Blume–Capel model on the fcc lattice, with J₁, J₂, J₃, J₄, h and D

The infinite fcc lattice consists of the integer points (x, y, z) with x + y + z even, with metric R² = x² + y² + z². Each site has a spin S = 0 or ±1, and H = Σ J SᵢSⱼ + Σ D Sᵢ² − Σ h Sᵢ, counting each pair once, with couplings labelled by symmetry class.

class | R² | example | pairs per site
1 | 2 | (0,0,0) to (1,1,0) | 6
2 | 4 | (0,0,0) to (2,0,0) | 3
3 | 6 | (0,0,0) to (2,1,1) | 12
4 | 8 | (0,0,0) to (2,2,0) | 6

Bound the ground-state energy per site, E₀, for (J₁, J₂, J₃, J₄, h, D) = (10, −5, −2, 2, 86, 46), (10, −5, −2, 1, 43, 38), (3, 1, 1, −2, 38, 17) and (3, 1, 1, −1, 9, 3).

With spatial averages M = ⟨S⟩, Q = ⟨S²⟩ and C = ⟨SᵢSⱼ⟩, the energy per site is E = 6J₁C₁ + 3J₂C₂ + 12J₃C₃ + 6J₄C₄ − hM + DQ. An inequality that holds in every state of a small cluster can be averaged over all the cluster's symmetry images. That makes it a linear constraint on these moments in any configuration, periodic or not. Below, a, b, c, … are the values on a cluster's sites, in order, and brackets give the classes of their pairs. Each step adds a constraint that the last optimum violates, and minimizes E again. The steps were picked from a wider search, with the final certificate known.

For (10, −5, −2, 2, 86, 46), E = −86M + 46Q + 60C₁ − 15C₂ − 24C₃ + 12C₄. Term by term, E ≥ −197 at the moments (M, Q, C₁, C₂, C₃, C₄) = (1, 0, −1, 1, 1, −1).
On the site a (0,0,0), the integer N = a has ⟨N⟩ = M and ⟨N²⟩ = Q, so N(N−1) ≥ 0 gives L₁ = −M + Q ≥ 0. It was −1 at the last optimum; now linear programming gives E ≥ −151 at (1, 1, −1, 1, 1, −1).
On (0,0,0), (1,1,0) [in class 1], (a+b)(a+b−1) ≥ 0 gives L₂ = −M + Q + C₁ ≥ 0. It was −1; now E ≥ −91 at (1, 1, 0, 1, 1, −1).
On (0,0,0), (2,2,0) [in class 4], (a+b−1)(a+b−2) ≥ 0 gives L₃ = 1 − 3M + Q + C₄ ≥ 0. It was −2; now E ≥ −221/3 at (1/3, 1, −2/3, 1, 1, −1).
On the sites of L₃, (a+b)(a+b−1) ≥ 0 gives L₄ = −M + Q + C₄ ≥ 0. It was −1/3; now E ≥ −72 at (1/2, 1, −1/2, 1, 1, −1/2).
On the right triangle a (0,0,0), b (2,0,0), c (0,1,1) [ac in class 1; ab in 2; bc in 3], (a−b+c)(a−b+c−1) ≥ 0 gives L₅ = −M + 3Q + 2C₁ − 2C₂ − 2C₃ ≥ 0. It was −5/2; now E ≥ −213/4 at (1/2, 1, −1/2, −1/4, 1, −1/2).
On (0,0,0), (1,1,0), (1,0,1) [all pairs in class 1], (a+b+c−1)(a+b+c−2) ≥ 0 gives L₆ = 2 − 9M + 3Q + 6C₁ ≥ 0. It was −5/2; now E ≥ −35 at (0, 1, −5/6, −1/3, 1, −1).
On (2,0,0), (0,2,0), (0,0,2) [all pairs in class 4], (a+b+c−1)(a+b+c−2) ≥ 0 gives L₇ = 2 − 9M + 3Q + 6C₄ ≥ 0. It was −1; now E ≥ −304/9 at (−1/9, 1, −1, −4/9, 1, −1).
On the tetrahedron a (0,−1,−1), b (2,0,0), c (1,1,0), d (1,0,1) [bc, bd, cd in 1; ab, ac, ad in 3], N = b+c+d−a has ⟨N⟩ = 2M and ⟨N²⟩ = 4Q + 6C₁ − 6C₃, so (N−1)(N−2) ≥ 0 gives L₈ = 1 − 3M + 2Q + 3C₁ − 3C₃ ≥ 0. It was −8/3; now E ≥ −232/9 at (−1/9, 1, −1, 4/9, 1/9, −1).
On the square a (0,0,0), b (2,0,0), c (0,2,0), d (2,2,0) [ab, ac, bd, cd in 2; ad, bc in 4], N = b+c−a−d has ⟨N⟩ = 0 and ⟨N²⟩ = 4Q − 8C₂ + 4C₄, so N(N−1) ≥ 0 gives L₉ = Q − 2C₂ + C₄ ≥ 0. It was −8/9; now E ≥ −21 at (1/2, 1/2, 1/6, 1/3, 1/3, 1/6).
The certificate is E + 21 = (1/2)L₁ + (3/2)L₅ + 6L₆ + L₇ + 7L₈ + 6L₉, in which no term is negative. From above, a search of periodic cells suggests S = +1 where 2x + z ≡ 0, 1 mod 4; otherwise S = 0 (4-site cell). Per cell SᵢSⱼ sums to 4 over 24, 4 over 12, 16 over 48 and 4 over 24 pairs, which matches the optimum, so E₀ = −21.
Relative to the ordering energy (a uniformly random configuration’s energy minus this one’s), 92/3 + 21 = 155/3, the gap went 341%, 252%, 135%, 102%, 99%, 62%, 27%, 25%, 9.2%, 0, and dropping one constraint reopens it to 0.072% (L₁), 0.32% (L₅), 43% (L₆), 1.5% (L₇), 25% (L₈) or 9.2% (L₉). As C₂ = 1/3 − (3/2)L₁ + (3/2)L₅ + (1/3)L₇ − L₈ − 2L₉, any configuration within ε of E₀ has 1/3 − 3ε ≤ C₂ ≤ 1/3 + ε.

For (10, −5, −2, 1, 43, 38), E = −43M + 38Q + 60C₁ − 15C₂ − 24C₃ + 6C₄. With L₁ to L₉, E ≥ −85/3 at (−1/6, 5/6, −1, 5/18, 1/18, −5/18).
On the sites of L₆, (a+b+c)(a+b+c−1) ≥ 0 gives L₁₀ = −M + Q + 2C₁ ≥ 0. It was −1; now E ≥ −37/3 at (1/3, 1, −1/3, 2/3, 1/3, 1/3).
On the regular tetrahedron a (0,0,0), b (1,1,0), c (1,0,1), d (0,1,1) [all pairs in class 1], N = a+b+c+d has ⟨N⟩ = 4M and ⟨N²⟩ = 4Q + 12C₁, so (N−1)(N−2) ≥ 0 gives L₁₁ = 1 − 6M + 2Q + 6C₁ ≥ 0. It was −1; now E ≥ −23/2 at (0, 1, −1/2, 1/2, 1/2, 0).
On the sites of L₈, N = b+c+d−a has ⟨N⟩ = 2M and ⟨N²⟩ = 4Q + 6C₁ − 6C₃, so N(N−1) ≥ 0 gives L₁₂ = −M + 2Q + 3C₁ − 3C₃ ≥ 0. It was −1; now E ≥ −21/4 at (1/4, 1/4, 0, 1/6, 1/12, 1/12).
The certificate is E + 21/4 = (3/4)L₁ + (3/2)L₅ + 6L₉ + (9/4)L₁₀ + (21/4)L₁₁ + 7L₁₂. Take S = +1 where 2x + z ≡ 0 mod 4; otherwise S = 0 (4-site cell). Per cell SᵢSⱼ sums to 0 over 24, 2 over 12, 4 over 48 and 2 over 24 pairs, which matches the optimum, so E₀ = −21/4.
Relative to the ordering energy, 76/3 + 21/4 = 367/12, the gap went 75%, 23%, 20%, 0, and dropping one constraint reopens it to 4.5% (L₅), 27% (L₉), 4.9% (L₁₀), 16% (L₁₁) or 20% (L₁₂). Dropping just L₁ costs nothing. For general couplings the multipliers are (8J₂ + 4J₃ + 14J₄ + h + 3D − 12J₁)/4 on L₁, (−3J₂ − 12J₄)/2 on L₅, 6J₄ on L₉, (12J₁ + 6J₂ + 36J₃ + 6J₄ − 3h + 3D)/4 on L₁₀, (h − 2J₂ − 4J₃ − 2J₄ − D)/4 on L₁₁ and J₂ − 4J₃ + 4J₄ on L₁₂. Varying h alone, the proof holds for 40 ≤ h ≤ 46. Above 46 the structure is beaten by S = +1 where 2x + z ≡ 0, 1 mod 4; otherwise S = 0 (4-site cell), with moments (1/2, 1/2, 1/6, 1/3, 1/3, 1/6).

For (3, 1, 1, −2, 38, 17), E = −38M + 17Q + 18C₁ + 3C₂ + 12C₃ − 12C₄. With L₁ to L₁₂, E ≥ −36 at (1, 1, 2/3, −1, −1, 1).
On (0,0,0), (2,1,1) [in class 3], (a+b−1)(a+b−2) ≥ 0 gives L₁₃ = 1 − 3M + Q + C₃ ≥ 0. It was −2; now E ≥ −167/6 at (1/6, 1/2, −1/6, −1, −1, 1).
On the sites of L₁₃, (a+b)(a+b−1) ≥ 0 gives L₁₄ = −M + Q + C₃ ≥ 0. It was −2/3; now E ≥ −23 at (1/2, 1, 0, −1, −1/2, 1).
On (0,0,0), (2,0,0) [in class 2], (a+b)(a+b−1) ≥ 0 gives L₁₅ = −M + Q + C₂ ≥ 0. It was −1/2; now E ≥ −43/2 at (1/2, 1, 0, −1/2, −1/2, 1).
On the sites of L₁₃, −a − b + ab ≥ −1 in all 3² states, so L₁₆ = 1 − 2M + C₃ ≥ 0. It was −1/2; now E ≥ −39/2 at (1/2, 1/2, 1/6, 0, 0, 1).
On a (1,0,−1), b (1,−1,0), c (0,0,0), d (2,0,0), e (1,1,0), f (0,−1,1), g (0,1,1) [ab, ac, ad, ae, bc, bd, bf, ce, cf, cg, de, eg in 1; be, cd, fg in 2; af, ag, bg, df, dg, ef in 3], N = 2a+b+c+d+e+f+g has ⟨N⟩ = 8M and ⟨N²⟩ = 10Q + 32C₁ + 6C₂ + 16C₃, so (N−3)(N−4) ≥ 0 gives L₁₇ = 6 − 28M + 5Q + 16C₁ + 3C₂ + 8C₃ ≥ 0. It was −17/6; now E ≥ −645/37 at (10/37, 10/37, 1/74, 0, 0, 1).
On the sites of L₃, (a−b)(a−b−1) ≥ 0 gives L₁₈ = Q − C₄ ≥ 0. It was −27/37; now E ≥ −11 at (2/3, 1, 1/6, 7/9, 1/3, 1).
The certificate is E + 11 = (1/3)L₁₁ + 4L₁₆ + L₁₇ + (34/3)L₁₈ + (2/3)(1 − C₄). Take S = −1 at (0,0,0); otherwise S = +1, with periods (2,0,0), (0,2,0), (0,0,2) (4-site cell). Per cell SᵢSⱼ sums to 0 over 24, 12 over 12, 0 over 48 and 24 over 24 pairs, and the moments are (1/2, 1, 0, 1, 0, 1), so E₀ = −11.
Relative to the ordering energy, 34/3 + 11 = 67/3, the gap went 112%, 75%, 54%, 47%, 38%, 29%, 0, and dropping one constraint reopens it to 0.25% (L₁₁), 6.7% (L₁₆), 36% (L₁₇) or 29% (L₁₈). The simpler choice of S = +1 where y ≡ 0 mod 2; otherwise S = 0 (2-site cell) has moments (1/2, 1/2, 1/6, 1/2, 1/6, 1/2), so the certificate's nonzero terms are L₁₆ = 1/6 and 1 − C₄ = 1/2, and it lies 4·(1/6) + (2/3)·(1/2) = 1 above the lower bound.

For (3, 1, 1, −1, 9, 3), E = −9M + 3Q + 18C₁ + 3C₂ + 12C₃ − 6C₄. With L₁ to L₁₈, E ≥ −27 at (−2/5, 1, −7/10, −1, −1, 1).
On the regular tetrahedron a (0,0,0), b (1,1,0), c (1,0,1), d (0,1,1), add these lines, whose means follow the arrows:
  −(a + b + c + d) → −4M
  ab + ac + ad + bc + bd + cd → 6C₁
Over 3⁴ states the least sum is −2, so L₁₉ = 1 − 2M + 3C₁ ≥ 0. It was −3/10, but (−1, 1, −1, −1, −1, 1) still reaches −27.
On a (1,−1,0), b (0,0,0), c (2,0,0), d (1,1,0), e (1,0,1), f (0,1,1), add:
  −(a + b + c + d + e + f) → −6M
  ab + ac + ae + bd + be + bf + cd + ce + de + df + ef → 11C₁
  ad + bc → 2C₂
  af + cf → 2C₃
Over 3⁶ states the least sum is −3, so L₂₀ = 3 − 6M + 11C₁ + 2C₂ + 2C₃ ≥ 0. It was −6; now E ≥ −195/11 at (−1, 1, −9/11, 1, −1, 1).
On (0,0,0), (2,2,0), (1,0,1) [ac in 1; bc in 3; ab in 4], −ab − ac + bc ≥ −1 in all 3³ states, so L₂₁ = 1 − C₁ + C₃ − C₄ ≥ 0. It was −2/11; now E ≥ −17 at (−1, 7/9, −7/9, 7/9, −1, 7/9).
On the sites of L₁₇, N = 2a+b+c+d+e+f+g has ⟨N⟩ = 8M and ⟨N²⟩ = 10Q + 32C₁ + 6C₂ + 16C₃, so N(N−1) ≥ 0 gives L₂₂ = −4M + 5Q + 16C₁ + 3C₂ + 8C₃ ≥ 0. It was −92/9; now E ≥ −81/8 at (1/8, 1, −1/4, 1/2, −1/4, 1).
The certificate is E + 81/8 = (35/16)L₁₉ + (3/16)L₂₀ + (37/8)L₂₁ + (7/8)L₂₂ + (11/8)(1 − Q) + (11/8)(1 − C₄). Take S = −1 where y ≡ 0 mod 2; otherwise S = +1 (2-site cell). Per cell SᵢSⱼ sums to −4 over 12, 6 over 6, −8 over 24 and 12 over 12 pairs, and the moments are (0, 1, −1/3, 1, −1/3, 1), so −81/8 ≤ E₀ ≤ −10. The gap, (3/16)·(2/3) = 1/8, comes from L₂₀ = 2/3. The search did not close it.
Relative to the ordering energy, 2 + 10 = 12, the gap went 142%, 142%, 64%, 58%, 1.0%, and dropping one constraint widens it to 5.8% (L₁₉), 2.1% (L₂₀), 17% (L₂₁) or 58% (L₂₂). The simpler choice of S = 0 everywhere has moments (0, 0, 0, 0, 0, 0), so the certificate's nonzero terms are L₁₉ = 1, L₂₀ = 3, L₂₁ = 1, 1 − Q = 1 and 1 − C₄ = 1, and it lies (35/16)·1 + (3/16)·3 + (37/8)·1 + (11/8)·1 + (11/8)·1 = 81/8 above the lower bound.

The searches whose results were kept took 1 s.